Bottom of the lowest band, from local energies, in a body-centred cubic lattice with space group I4₁32

A particle in the infinite continuum has H = −∇² + V, where

V = −0.6 C₁ − 0.4 C₂
C₁ = sin(x + y) + sin(x − y) + cyclic
C₂ = cos(2x + 2y) + cos(2x − 2y) + cyclic

Lengths are in units of a/2π and energies of (2πħ/a)²/2m, for a cube of side a. Reciprocal vectors G = (h, j, l) have integer entries with h + j + l even, and |G|² = h² + j² + l². Bound the least energy E₀, which is measured from V's mean. “+ cyclic” adds the two images, under x → y → z → x, of all the terms before it in its sum.

Bounds are rounded outwards (lower ones down, upper ones up). Percentages come from the printed numbers.

Term by term V ≥ −(0.6×6 + 0.4×6) = −6, and subdividing the cell proves V ≥ v = −2.74. To improve on E₀ ≥ −2.74, write H = (∇ + ∇S)†·(∇ + ∇S) + ε, with S real and periodic. Here ε = V + ∇²S − |∇S|² is the local energy of exp(−S). The first term is nonnegative and annihilates exp(−S), so min ε ≤ E₀ ≤ max ε (Barta).

Build S from C₁ and C₂. Each symmetrized wave C below has −∇²C = tC, so its coefficient in ∇Cᵢ·∇Cⱼ is that in CᵢCⱼ times (tᵢ + tⱼ − t)/2.

wave | t | size at most
C₁ | 2 | 6
C₂ | 8 | 6
C₃ = sin 2x cos y sin z + cyclic | 6 | 3
C₄ = sin 3x cos y − cos 3x sin z + cyclic | 10 | 6
C₅ = cos 3x cos 2y sin z + sin 3x cos y cos 2z + cyclic | 14 | 6
C₆ = cos 4x + cos 4y + cos 4z | 16 | 3
C₇ = sin(3x + 3y) + sin(3x − 3y) + cyclic | 18 | 6
C₈ = cos 4x cos 2y cos 2z + cyclic | 24 | 3
C₉ = cos(4x + 4y) + cos(4x − 4y) + cyclic | 32 | 6

C₁² = 3 + 4 C₃ − (1/2) C₂, so |∇C₁|² = 6 − 4 C₃ + C₂
C₁C₂ = −(1/2) C₁ + C₄ + 2 C₅ + (1/2) C₇, so ∇C₁·∇C₂ = −2 C₁ − 4 C₅ − 2 C₇
C₂² = 3 + 2 C₂ + 2 C₆ + 4 C₈ + (1/2) C₉, so |∇C₂|² = 24 + 8 C₂ − 16 C₈ − 4 C₉

For S = s₁C₁ + s₂C₂, ε has mean −6 s₁² − 24 s₂², and its terms include C₁ times −0.6 − 2 s₁ + 4 s₁s₂ and C₂ times −0.4 − 8 s₂ − s₁² − 8 s₂².

The coefficients −0.3 and −0.05 would make ∇²S cancel V. Tuned for a term-by-term estimate, S = −0.21 C₁ − 0.059 C₂ gives
ε = −0.348144 − 0.13044 C₁ + 0.000052 C₂ + 0.1764 C₃ + 0.09912 C₅ + 0.04956 C₇ + 0.055696 C₈ + 0.013924 C₉.
The waves add up to at most 2.4549 in size, so E₀ ≥ −2.804, which is no better than v.

Tuned for the true minimum, S = −0.2 C₁ − 0.049 C₂ gives
ε = −0.297624 − 0.1608 C₁ − 0.067208 C₂ + 0.16 C₃ + 0.0784 C₅ + 0.0392 C₇ + 0.038416 C₈ + 0.009604 C₉.
Subdivision proves −0.647 ≤ ε ≤ 0.61 everywhere.

Since min ε is concave in S, it can be maximized numerically, and then proved by subdivision. The listed waves join S in order of their terms' sizes in the last ε above. The shortfall is measured from the upper end of −0.4705 ≤ E₀ ≤ −0.4704, which Ritz's method and a Schur complement give in 606 fully symmetric functions (the ground state is positive, so it has that symmetry).

waves in S | rounded coefficients of C₁, C₂ | E₀ ≥ | relative shortfall | time
C₁ and C₂ | −0.21, −0.050 | −0.634 | 35% | 2.0 s
+ C₃, C₅ | −0.22, −0.052 | −0.620 | 32% | 0.5 s
+ C₇, C₈, C₉ | −0.24, −0.056 | −0.497 | 5.7% | 0.6 s
+ C₄, C₆ | −0.24, −0.057 | −0.497 | 5.7% (no gain) | 0.7 s

Second-order perturbation theory gives −0.6²×3/2 − 0.4²×3/8 ≈ −0.6000, which is provably too low, by about 28% of |E₀|.

Scale V by λ, and compare the first row's bound and relative shortfall with those of the Schur complement on the 4 functions of least t, which lowers λV among the rest to a floor proved afresh for each λ. Barta's bounds use the unrounded coefficients.

λ | E₀ at most | floor of λV | rounded coefficients in S | Barta | Schur
0.25 | −0.0359355 | −0.685 | −0.068, −0.013 | −0.0568 (58%) | −0.0359374 (0.0053%)
1 | −0.4704 | −2.74 | −0.21, −0.050 | −0.634 (35%) | −0.4719 (0.32%)
4 | −3.94 | −11 | −0.43, −0.16 | −4.72 (20%) | −4.66 (18%)
16 | −25.3 | −43.9 | −0.77, −0.40 | −27.8 (9.9%) | −41.3 (63%)

Barta's bound is the higher only at λ = 16.